Three strictly correlated electrons in a three-dimensional harmonic dot

In continuous three-dimensional space, three electrons have the angle-averaged density ρ of oscillator orbitals of unit length. By radial nodes and angular momentum, the occupations are 2 in (0, 0) and 1 in (0, 1). Pairs at distance d repel with w = exp(−d/5)/d. V is the least mean repulsion of any plan, a joint distribution of the 3 positions with density ρ.

Bounds on V are rounded outwards (lower ones down, upper ones up), and percentages come from the printed numbers.

A first bound uses only ∫r²ρ = 2·1.5 + 1·2.5 = 5.5. As Σ_{i<j} d² = 3Σ|r_i|² − |Σr_i|², the mean d² of the 3 pairs is at most 1·5.5 = 5.5, and since w is falling and convex in d², V is at least 3 times w at that d²: V ≥ 0.800.

Upper bounds. The mean number N(r) within r is 1, 2 at r = 0.997, 1.45. Cut ρ into 1200 thin shells of equal weight, deal them into 400 equally likely configurations, optimize each one's angles and rotate it at random. Placing electrons at N(r) = t, 1 + t, 2 + t for 0 < t < 1 gives V ≤ 0.95413, the zigzag t, 2 − t, 2 + t gives 0.92855, and annealing the deal gives 0.91993 (4 s).

Lower bounds. Suppose w ≥ g = u(r) + u(r′) + Σ_{l≤L} K_l(r, r′) P_l(cos θ) at all radii and mutual angles θ, where each kernel K_l is positive semidefinite. Summed over all pairs and self-pairs, its term is a sum of squared multipole moments, which average at least those of ρ (zero for l > 0). So V ≥ 2∫ρu + ½∬ρρK₀ − ½Σ∫ρK_l(r, r). A semidefinite program finds g in 18 radial splines, and interval arithmetic checks it everywhere, lowering it slightly where needed. Gaps to the best plan are relative to its repulsion:
L | unknowns | V ≥ | gap | time | g at r = r′ = 1.2
0 | 171 | 0.77241 | 16% | 6 s | 0.258
1 | 342 | 0.91941 | 0.057% | 7 s | 0.393 + 0.152 cos θ
2 | 513 | no gain | 0.057% | 8 s | 0.393 + 0.152 cos θ
3 | 684 | no gain | 0.057% | 10 s | 0.393 + 0.151 cos θ
Terms of g under 0.0005 in size are left out.

So 0.91941 ≤ V ≤ 0.91993. What follows is uncertified.

The bound's derivative approximates the Kantorovich potential v = δV/δρ; a trap −v would balance the repulsion. The last three columns are averages over the best plan, for an electron at r and for the count within r:
r | N(r) | ρ | v − v(2.1) | outward force | distance to nearest neighbour | count's variance
0.53 | 0.20 | 0.30 | 0.568 | 0.35 | 1.9 | 0.16
0.8 | 0.60 | 0.23 | 0.465 | 0.40 | 1.6 | 0.24
0.95 | 0.90 | 0.19 | 0.404 | 0.41 | 1.8 | 0.38
1.1 | 1.23 | 0.15 | 0.343 | 0.40 | 1.9 | 0.22
1.2 | 1.46 | 0.13 | 0.303 | 0.40 | 1.9 | 0.26
1.4 | 1.90 | 0.084 | 0.225 | 0.38 | 1.9 | 0.67
1.5 | 2.10 | 0.066 | 0.188 | 0.36 | 1.9 | 0.57
1.7 | 2.43 | 0.039 | 0.119 | 0.33 | 2.0 | 0.43
2.1 | 2.82 | 0.011 | 0 | 0.27 | 2.5 | 0.15

How closely the rounded series for g follow w at r = r′ = 1.2 (rounded and not yet lowered, they can slightly exceed it):
θ | w | L = 1 | L = 2 | L = 3
15° | 2.998 | 0.540 | 0.540 | 0.539
30° | 1.422 | 0.525 | 0.525 | 0.524
45° | 0.906 | 0.500 | 0.500 | 0.500
60° | 0.656 | 0.469 | 0.469 | 0.469
75° | 0.511 | 0.432 | 0.432 | 0.432
90° | 0.420 | 0.393 | 0.393 | 0.393
105° | 0.359 | 0.354 | 0.354 | 0.354
120° | 0.317 | 0.317 | 0.317 | 0.318
150° | 0.271 | 0.261 | 0.261 | 0.262
180° | 0.258 | 0.241 | 0.241 | 0.242

Each program's dual is a relaxed pair distribution. In any plan 3 + 2⟨Σ_{i<j} P_l(cos θ)⟩ is a mean square, but these distributions need to keep it nonnegative only for l ≤ L:
l | L = 1 | L = 2 | L = 3 | plan
1 | 0.1 | 0.1 | 0.1 | 0.1
2 | 2.3 | 2.3 | 2.3 | 2.4
3 | 5 | 5 | 5 | 5
4 | 1.5 | 1.5 | 1.5 | 1.8
5 | 2.7 | 2.7 | 2.7 | 2.5
6 | 4 | 4 | 4 | 4

Some of the plan's configurations, as radii and angles from the outermost, with their repulsion before rounding:
1.8 at 0°, 1.6 at 123°, 0.42 at 114°: repulsion 0.871
1.6 at 0°, 1.5 at 117°, 0.62 at 120°: repulsion 0.933
2.2 at 0°, 1.0 at 111°, 0.75 at 106°: repulsion 0.882
2.1 at 0°, 0.92 at 109°, 0.86 at 108°: repulsion 0.892
1.3 at 0°, 1.3 at 117°, 0.95 at 121°: repulsion 0.988